A donor with three different masses

The masses along x, y and z are 1, 5/3 and 2.5. In effective atomic units H = ½p_x² + 0.3p_y² + 0.2p_z² − 1/r. Enclose E, the second level with odd parity under x → −x, odd parity under y → −y and odd parity under z → −z, in the 3D continuum.

Bounds are rounded outwards (lower ones down, upper ones up). Gaps and percentages come from the printed numbers.

Lowering every inverse mass to 0.4 leaves a Coulomb level with n = 5, so E ≥ −1/(2·0.4·5²) ≥ −0.05000.

To prove E ≥ ε, show that H − ε has at most one negative eigenvalue. For a share t of the kinetic energy, write H − ε = [t(p² + λ²)/2 − 1/r] + W. The bracket is diagonal in the Sturmians, which are Coulomb functions with the common exponent λ and ⟨1/r⟩ = 1. Its entries are tλn − 1, with n = radial nodes + ℓ + 1, so only the first few are negative. W is a sum of squares ‖Xψ‖². Projecting each Xψ on a few Sturmians can only lower it, and leaves a finite matrix (Bazley–Fox).

Take t = 0.4, λ = 0.45 and ε = −0.04051, so that W = 0.3p_x² + 0.1p_y² + 0.00001. Drop the last term, which is positive. Let c₁ to c₅ be ψ's coefficients on (nℓ, abs(m)) = (4f, 2), (5f, 2), (6f, 2), (6h, 4), (6h, 2). The bracket is nonnegative on all others, and on these it gives
  −0.28c₁² − 0.1c₂² + 0.08c₃² + 0.08c₄² + 0.08c₅².
Projected on n ≤ 5, the term in p_x² adds
  0.1697(c₁ + (5√2/44)c₂ − (1/11)c₃ − (7√15/44)c₄ + (7√5/44)c₅)²
  + 0.09205(c₂ + (√2/3)c₃ + (√30/30)c₄ − (√10/30)c₅)²
  + 0.06750(c₃)²
  + 0.06750(c₄)²
  + 0.06750(c₅)².
The term in p_y² adds
  0.05657(c₁ + (5√2/44)c₂ − (1/11)c₃ + (7√15/44)c₄ + (7√5/44)c₅)²
  + 0.03068(c₂ + (√2/3)c₃ − (√30/30)c₄ − (√10/30)c₅)²
  + 0.02250(c₃)²
  + 0.02250(c₄)²
  + 0.02250(c₅)².
The sum has the diagonal −0.0537, 0.0286, 0.199, 0.260, 0.200. Eliminating c₅ down to c₁ gives the pivots 0.200, 0.257, 0.198, 0.014, −0.218. With only one negative pivot, E ≥ −0.04051.

Now every square is projected on n ≤ N + 1 and ℓ ≤ max ℓ + 1. The upper bound is Rayleigh–Ritz's on n ≤ N, with its own λ, and both are checked in interval arithmetic.
N | max ℓ | functions | λ | t | lower | upper | gap/binding | seconds, given λ
5 | 4 | 2 | 0.4 | 0.4 | −0.0333 | −0.0300 | 0.10 | 0.03
6 | 5 | 5 | 0.4 | 0.39 | −0.03265 | −0.0304 | 0.071 | 0.02
8 | 7 | 14 | 0.4 | 0.39 | −0.031766 | −0.03157 | 0.0062 | 0.02
10 | 9 | 30 | 0.4 | 0.39 | −0.0316941 | −0.0316747 | 6.1e-4 | 0.02
13 | 12 | 70 | 0.5 | 0.25 | −0.03168463 | −0.03168414 | 1.5e-5 | 0.03
17 | 13 | 154 | 0.6 | 0.17 | −0.031684446 | −0.031684431 | 4.7e-7 | 0.07
The binding energy obeys 0.031684431 ≤ −E ≤ 0.031684446, and relative gaps use its lower end. The earlier lower bounds fall short of the best upper one by 58% (heaviest mass) and 28% (the worked projection).

At N = 13 and ε = −0.03168463, W = 0.375p_x² + 0.175p_y² + 0.075p_z² + 0.00043463. Without the term in p_x², the bound is −0.051; without p_y², the bound is −0.0414; without p_z², the bound is −0.0365.

Keeping only the lowest angular momenta, at N = 13 and the same λ, with t searched afresh:
max ℓ | its weight in ψ at N = 17 (uncertified) | lower | upper
3 | 0.9410 | −0.0347 | −0.0299
5 | 0.0550 | −0.03191 | −0.03150
7 | 0.0037 | −0.031696 | −0.031670
9 | 2.1e-4 | −0.03168508 | −0.0316833

The best Ritz function's moments (uncertified) are ⟨1/r⟩ ≈ 0.0634, ⟨x²⟩ ≈ 169, ⟨y²⟩ ≈ 140, ⟨z²⟩ ≈ 132, ⟨p_x²⟩ ≈ 0.0237, ⟨p_y²⟩ ≈ 0.0339 and ⟨p_z²⟩ ≈ 0.0484.

Other levels, bounded the same way:
sector | level | lower | upper | level − E ≥ | ≤
even in x, even in y, even in z | 1 | −0.788937 | −0.788837 | −0.757253 | −0.757152
even in x, even in y, odd in z | 1 | −0.234201 | −0.234199 | −0.202517 | −0.202514
even in x, odd in y, even in z | 1 | −0.200920 | −0.200899 | −0.169236 | −0.169214
odd in x, odd in y, odd in z | 1 | −0.048834 | −0.048832 | −0.017150 | −0.017147

Varying the mass along z:
mass along z | binding at least | at most
0.75 | 0.021311 | 0.021312
1.75 | 0.028357 | 0.028358
2.5 | 0.031684 | 0.031685
3.5 | 0.035056 | 0.035057